Zero-point energy of ³¹P³⁵Cl⁻ from local energies

The ²Π state of ³¹P³⁵Cl⁻, not rotating and with electron spin ignored, is modelled in cm⁻¹ on the whole line by

H = −2.309 d²/dx² + V, V = 17090y² − 300y³ + 1400y⁴, y = 1 − e⁻ˣ < 1.

Here x = 1.5(r − 2.188) for a bond length r in Å, and the reduced mass 16.425 u gives the kinetic coefficient K = 2.309. V was fitted to CCSD(T)/def2-TZVPPD energies from 1.95 to 2.63 Å (rms error 0.8 cm⁻¹ about its unrounded minimum) and made to keep a single well outside that range; the rounded numbers define H.

Enclose the lowest eigenvalue E₀, and test the spectroscopic formulas for ³¹P³⁵Cl⁻ against it. All claims are about this model, not about experiment.

Bounds, including any figure marked "at least", are rounded outwards (lower ones down, upper ones up). Slacks and percentages come from the printed numbers.

Expanding, V = 17090(x² − 1.018x³ + 0.6916x⁴ + …). Perturbation theory then gives levels Y₀₀ + ωₑ(v + ½) − ωₑxₑ(v + ½)², with ωₑ = 2√(2.309·17090) = 397.294903, ωₑxₑ = 2.087405 and Dunham's constant Y₀₀ = 0.075843.

A Morse curve D(y − η)² has levels (2v + 1)√(KD)(1 − η) − K(v + ½)². With D = 17088 and η = 4.5×10⁻⁵, V minus that curve is about −3.46×10⁻⁵ + 1.538y + 2y² − 300y³ + 1400y⁴, which is at least −0.037 (lowest at y = −0.036). So

E₀ ≥ √(2.309·17088)·0.999955 − 2.309/4 − 0.037 ≥ 198.01.

For A = d/dx + W(y), H = K A†A + U with U = V − KW² + K(1 − y)dW/dy, so E₀ ≥ min U. A linear W repeats the Morse comparison. A term wy² in W would cancel the −300y³ at w ≈ −0.755, and keeps U bounded below for |w| < √(1400/2.309) = 24.6. Take

W = −0.50875 + 86.08y − 0.75y²,
U ≈ 198.1611 + 0.01478y − 17.45y² − 1.862y³ + 1399y⁴.

U has minima 198.1064 at y = −0.079 and 198.1069 at y = 0.079, so E₀ ≥ 198.106. That removes 50% of the Morse bound's slack. It is still 0.095 under the best upper bound below, 198.2006100. In an uncertified grid solution the discarded K⟨A†A⟩ accounts for 0.00012 cm⁻¹, and the rest is the mean of U above the bound.

From above, take φ = exp(−85.69x − 86.2e⁻ˣ). Integrating by parts, 172.4⟨yⁿ⁺¹⟩ = (1.02 − n)⟨yⁿ⟩ + n⟨yⁿ⁻¹⟩, so ⟨y⟩ = 0.005916, ⟨y²⟩ = 0.0058011504, ⟨y³⟩ = 3.5660×10⁻⁵ and ⟨y⁴⟩ = 0.000100539. The kinetic energy is 2.309·85.69/2, and

E₀ ≤ ⟨H⟩ ≈ 98.929105 + 99.141660 − 0.010698 + 0.140754, at most 198.20083.

The local energy Hφ/φ ≈ 198.435 + 3.981y − 66.89y² − 300y³ + 1400y⁴ has variance σ² = 0.23478. Also V ≥ 17100y² − 1, which puts E₁ above 589.9. Temple's inequality, E₀ ≥ ⟨H⟩ − σ²/(E₁ − ⟨H⟩), then lowers ⟨H⟩ by 0.23478/(589.9 − 198.20083) ≈ 0.000599, to E₀ ≥ 198.20022.

Now multiply φ by a polynomial F(y). Any positive ψ gives Barta's bound E₀ ≥ min Hψ/ψ, which is the factorization with W = −ψ′/ψ; a linear program chooses F for it. Temple's bound uses the F of lowest energy (Ritz's). Each slack is the distance below 198.2006100, relative to the anharmonic shift |E₀ − ωₑ/2| = 0.447.

degree ≤ | Barta | slack | Temple | slack | Ritz (upper) | time
0 | 196.02 | 488% | 198.20022 | 0.087% | 198.20083 | 200 ms
2 | 197.96 | 54% | 198.20020 | 0.092% | 198.20077 | 400 ms
4 | 198.120 | 18% | 198.2006080 | 0.00045% | 198.2006104 | 500 ms
6 | 198.1995 | 0.25% | 198.2006099 | 2.2×10⁻⁵% | 198.2006100 | 700 ms
8 | 198.200520 | 0.020% | 198.2006099 | 2.2×10⁻⁵% | 198.2006100 | 1.0 s

Barta's certificate for degree ≤ 4 is F = 1 − 0.001y + 0.06y² + 0.303y³ + 0.09y⁴. Its local energy dips to 198.1204 at y = −0.078 and 198.1224 at y = 0.072, while φ has an rms width of 0.076 in y. Sturm's theorem shows that neither F nor (H − 198.12)(Fφ)/φ has a root with y ≤ 1.

Barta's bound passes Temple's for φ alone at degree 8. For ³¹P³⁵Cl⁻ the best enclosure is 198.2006099 ≤ E₀ ≤ 198.2006100 cm⁻¹. Hence ωₑ/2 = 198.647 is too high by at least 0.44, ωₑ/2 − ωₑxₑ/4 = 198.1256 is too low by at least 0.075 and ωₑ/2 − ωₑxₑ/4 + Y₀₀ = 198.201443 is too high by at least 0.00083.

Gaps and ratios use the printed bounds unless stated. Intermediate decimals and uncertified values are each rounded from full precision. The final lower bound is the table's at degree 6, and the worked certificates are lower rungs.